A stack of four layers of electrons

Fermions with the Coulomb interaction fill parallel planes, each with density 1/(πr_s²) and a neutralizing background in that plane, with no tunnelling. In Hartree units, we bound the ground-state energy per particle, ε, for d = 0.5, 1 and 2.

Layer | Height z | Charge | r_s | Flavours | Principal masses
1 | 0 | −1 | 1 | 2 | 1, 5
2 | d | −1 | 1 | 2 | 1, 9
3 | 2d | −1 | 0.6 | 6 | 2
4 | 4d | −1 | 1.5 | 1 | 0.5, 1

Bounds on ε are rounded outwards (lower ones down, upper ones up). Gaps and the trial's gain come from the printed numbers.

A layer with ν flavours has kinetic energy at least t = 1/(ν m r_s²), and its Fermi sea has the exchange energy −8/(3π√ν r_s), with m the masses' geometric mean and exchange reduced by the ellipse. From above, each layer is independently a sea, a polarized sea or a crystal (a polarized determinant of Gaussians on a triangular lattice). Let x be its share of the particles.

Layer | Share x | t | Exchange | Best state | Kinetic | Potential
1 | 9/47 | 0.2236 | −0.577 | polarized | 0.4472 | −0.8157
2 | 9/47 | 0.1667 | −0.558 | polarized | 0.3333 | −0.7889
3 | 25/47 | 0.2315 | −0.578 | sea | 0.2315 | −0.5776
4 | 4/47 | 0.6285 | −0.562 | sea | 0.6285 | −0.5617
So Σxt = 0.2514 and ε ≤ −0.336.

From below (Onsager, Lieb–Narnhofer), smear each charge of layer i, and its background, over a ball of radius Rᵢ, and let zᵢⱼ be the layers' distances. By Newton's theorem that can only lower repulsion. The smeared energy is positive, once the self-energies 3x/(5R) are added. A sheet's potential is −2πn|z|, so unsmearing the backgrounds costs xᵢ⟨|zᵢⱼ + h − h′| − zᵢⱼ⟩/r_s,j² for each ordered pair of layers, h and h′ being heights in their balls. Within a layer that's 18xR/(35r_s²). For hollow shells 3/5 and 18/35 become 1/2 and 2/3.

d = 0.5 | 1 | 2 | 3 | 4
R | 0.81 | 0.64 | 0.59 | 1.09
R/r_s | 0.81 | 0.64 | 0.98 | 0.73
self-energy | 0.1418 | 0.1795 | 0.5409 | 0.0468
own background | 0.0798 | 0.0630 | 0.4483 | 0.0212
The overlap 2–3 (0.64 + 0.59 > 0.5) costs 0.0370, 1–2 (0.81 + 0.64 > 0.5) costs 0.0248, 3–4 (0.59 + 1.09 > 1) costs 0.0045 and 1–3 (0.81 + 0.59 > 1) costs 0.0015. The remaining overlap 2–4 costs less than 0.0001. So ε ≥ 0.2514 − 0.9090 − 0.6123 − 0.0679, which certifies −1.338.

d = 1 | 1 | 2 | 3 | 4
R | 0.97 | 0.89 | 0.64 | 1.61
R/r_s | 0.97 | 0.89 | 1.1 | 1.1
self-energy | 0.1184 | 0.1291 | 0.4987 | 0.0317
own background | 0.0955 | 0.0876 | 0.4863 | 0.0313
The overlap 1–2 (0.97 + 0.89 > 1) costs 0.0065 and 2–3 (0.89 + 0.64 > 1) costs 0.0040. The remaining overlap 3–4 costs less than 0.0001. So ε ≥ 0.2514 − 0.7779 − 0.7007 − 0.0106, which certifies −1.238.

d = 2 | 1 | 2 | 3 | 4
R | 1.08 | 1.08 | 0.65 | 1.62
R/r_s | 1.1 | 1.1 | 1.1 | 1.1
self-energy | 0.1064 | 0.1064 | 0.4910 | 0.0315
own background | 0.1064 | 0.1064 | 0.4939 | 0.0315
The overlap 1–2 costs less than 0.0001. So ε ≥ 0.2514 − 0.7353 − 0.7382 − 0.0001, which certifies −1.223.

ε ≥ | d = 0.5 | d = 1 | d = 2
equal shells | −1.439 (R = 0.53) | −1.344 (R = 0.61) | −1.340 (R = 0.63)
unequal shells | −1.405 | −1.296 | −1.281
unequal balls | −1.338 | −1.238 | −1.223
best gap/0.587, the trial's gain over Σxt | 171% | 154% | 151%